Local energies for the spin-1/2 XXZ model on a graph of six sites and nine bonds

The bonds ⟨ij⟩ are 1–2, 2–3, 2–4, 2–5, 2–6, 3–6, 4–5, 4–6, 5–6. H = Σ J [Δ SᵢᶻSⱼᶻ − SᵢˣSⱼˣ − SᵢʸSⱼʸ], in the sector whose total Sᶻ is N below its maximum. Enclose the lowest eigenvalue E₀ for
  (a) N = 3; J = 4; Δ = 3
  (b) N = 3; J = 4; Δ = 0

Bounds are rounded outwards (lower ones down, upper ones up). Percentages come from the rounded numbers as printed.

(a) No off-diagonal element is positive, so by Perron–Frobenius some ground state is nonnegative and has every symmetry. Up to the site permutation (4 5), and flipping all spins, the amplitudes (with their weights) are ψ₁ on ↓↓↓↑↑↑ (2), ψ₂ on ↓↓↑↓↑↑ (4), ψ₃ on ↓↓↑↑↑↓ (2), ψ₄ on ↓↑↓↓↑↑ (4), ψ₅ on ↓↑↓↑↑↓ (2), ψ₆ on ↓↑↑↓↓↑ (2), ψ₇ on ↓↑↑↓↑↓ (4). The weight w counts the configurations that share an amplitude. H is symmetric for the squared norm Σ wψ², and ⟨H⟩ = Σ wψ(Hψ)/Σ wψ². On the amplitudes, H acts as
  (Hψ)₁ = 3ψ₁ − 2ψ₃ − 4ψ₄ − 2ψ₅
  (Hψ)₂ = −5ψ₂ − 2ψ₃ − 2ψ₄ − 2ψ₆ − 2ψ₇
  (Hψ)₃ = −2ψ₁ − 4ψ₂ − 9ψ₃ − 2ψ₅ − 4ψ₇
  (Hψ)₄ = −2ψ₁ − 2ψ₂ − 11ψ₄ − 2ψ₅ − 4ψ₇
  (Hψ)₅ = −2ψ₁ − 2ψ₃ − 4ψ₄ − 3ψ₅ − 2ψ₆
  (Hψ)₆ = −4ψ₂ − 2ψ₅ − 3ψ₆ − 4ψ₇
  (Hψ)₇ = −2ψ₂ − 2ψ₃ − 4ψ₄ − 2ψ₆ − 11ψ₇
The row sums are −5, −13, −21, −21, −13, −13, −21, so E₀ ≥ −21 (Gershgorin).

For any positive ψ, the lowest level is a weighted average of the entry-by-entry ratios Hψ/ψ, as the overlap of ψ with that nonnegative ground state shows. So the least ratio is a lower bound (Barta), while ⟨H⟩ is an upper bound. ψ = (2, 3, 5, 6, 3, 3, 6) gives Hψ = (−34, −55, −91, −106, −53, −51, −112), with ratios of about −17, −18.33, −18.2, −17.67, −17.67, −17, −18.67. The least gives E₀ ≥ −56/3 ≥ −18.6667, and ⟨H⟩ = (−136 − 660 − 910 − 2544 − 318 − 306 − 2688)/(8 + 36 + 50 + 144 + 18 + 18 + 144) = −199/11 ≤ −18.0909.

ψ = (4, 6, 10, 11, 6, 6, 12) gives Hψ = (−64, −108, −182, −201, −102, −102, −220), with ratios of about −16, −18, −18.2, −18.27, −17, −17, −18.33. The least gives E₀ ≥ −55/3 ≥ −18.3334, and ⟨H⟩ = (−512 − 2592 − 3640 − 8844 − 1224 − 1224 − 10560)/(32 + 144 + 200 + 484 + 72 + 72 + 576) = −7149/395 ≤ −18.0987.

ψ = (10, 16, 27, 30, 15, 15, 33) gives Hψ = (−174, −290, −489, −544, −269, −271, −599), with ratios of about −17.4, −18.125, −18.11, −18.13, −17.93, −18.07, −18.15. The least gives E₀ ≥ −599/33 ≥ −18.1516, and ⟨H⟩ = (−3480 − 18560 − 26406 − 65280 − 8070 − 8130 − 79068)/(200 + 1024 + 1458 + 3600 + 450 + 450 + 4356) ≤ −18.1135.

Hence −18.1516 ≤ E₀ ≤ −18.1135, a gap of 0.42% of the trial energy's depth below the best unsymmetrized configuration (at −9). Numerically (uncertified) E₀ ≈ −18.1142, so the lower bound has 98% of the slack.

(b) Now
  (Hψ)₁ = −2ψ₃ − 4ψ₄ − 2ψ₅
  (Hψ)₂ = −2ψ₂ − 2ψ₃ − 2ψ₄ − 2ψ₆ − 2ψ₇
  (Hψ)₃ = −2ψ₁ − 4ψ₂ − 2ψ₅ − 4ψ₇
  (Hψ)₄ = −2ψ₁ − 2ψ₂ − 2ψ₄ − 2ψ₅ − 4ψ₇
  (Hψ)₅ = −2ψ₁ − 2ψ₃ − 4ψ₄ − 2ψ₆
  (Hψ)₆ = −4ψ₂ − 2ψ₅ − 4ψ₇
  (Hψ)₇ = −2ψ₂ − 2ψ₃ − 4ψ₄ − 2ψ₆ − 2ψ₇
The row sums are −8, −10, −12, −12, −10, −10, −12, so E₀ ≥ −12.

ψ = (5, 5, 6, 6, 5, 5, 6) gives Hψ = (−46, −56, −64, −66, −56, −54, −68), with ratios of about −9.2, −11.2, −10.67, −11, −11.2, −10.8, −11.33. The least gives E₀ ≥ −34/3 ≥ −11.3334, and ⟨H⟩ = (−460 − 1120 − 768 − 1584 − 560 − 540 − 1632)/(50 + 100 + 72 + 144 + 50 + 50 + 144) = −3332/305 ≤ −10.9245.

ψ = (13, 16, 18, 18, 15, 16, 19) gives Hψ = (−138, −174, −196, −200, −166, −170, −210), with ratios of about −10.62, −10.875, −10.89, −11.11, −11.07, −10.625, −11.05. The least gives E₀ ≥ −100/9 ≥ −11.1112, and ⟨H⟩ = (−3588 − 11136 − 7056 − 14400 − 4980 − 5440 − 15960)/(338 + 1024 + 648 + 1296 + 450 + 512 + 1444) = −230/21 ≤ −10.9523.

ψ = (57, 71, 80, 82, 68, 70, 86) gives Hψ = (−624, −778, −878, −900, −742, −764, −942), with ratios of about −10.95, −10.96, −10.975, −10.98, −10.91, −10.91, −10.95. The least gives E₀ ≥ −450/41 ≥ −10.9757, and ⟨H⟩ = (−71136 − 220952 − 140480 − 295200 − 100912 − 106960 − 324048)/(6498 + 20164 + 12800 + 26896 + 9248 + 9800 + 29584) ≤ −10.9547.

Hence −10.9757 ≤ E₀ ≤ −10.9547, a gap of 0.19% of the trial energy's depth below the best unsymmetrized configuration (at 0). Numerically E₀ ≈ −10.9548, so the lower bound has over 99% of the slack.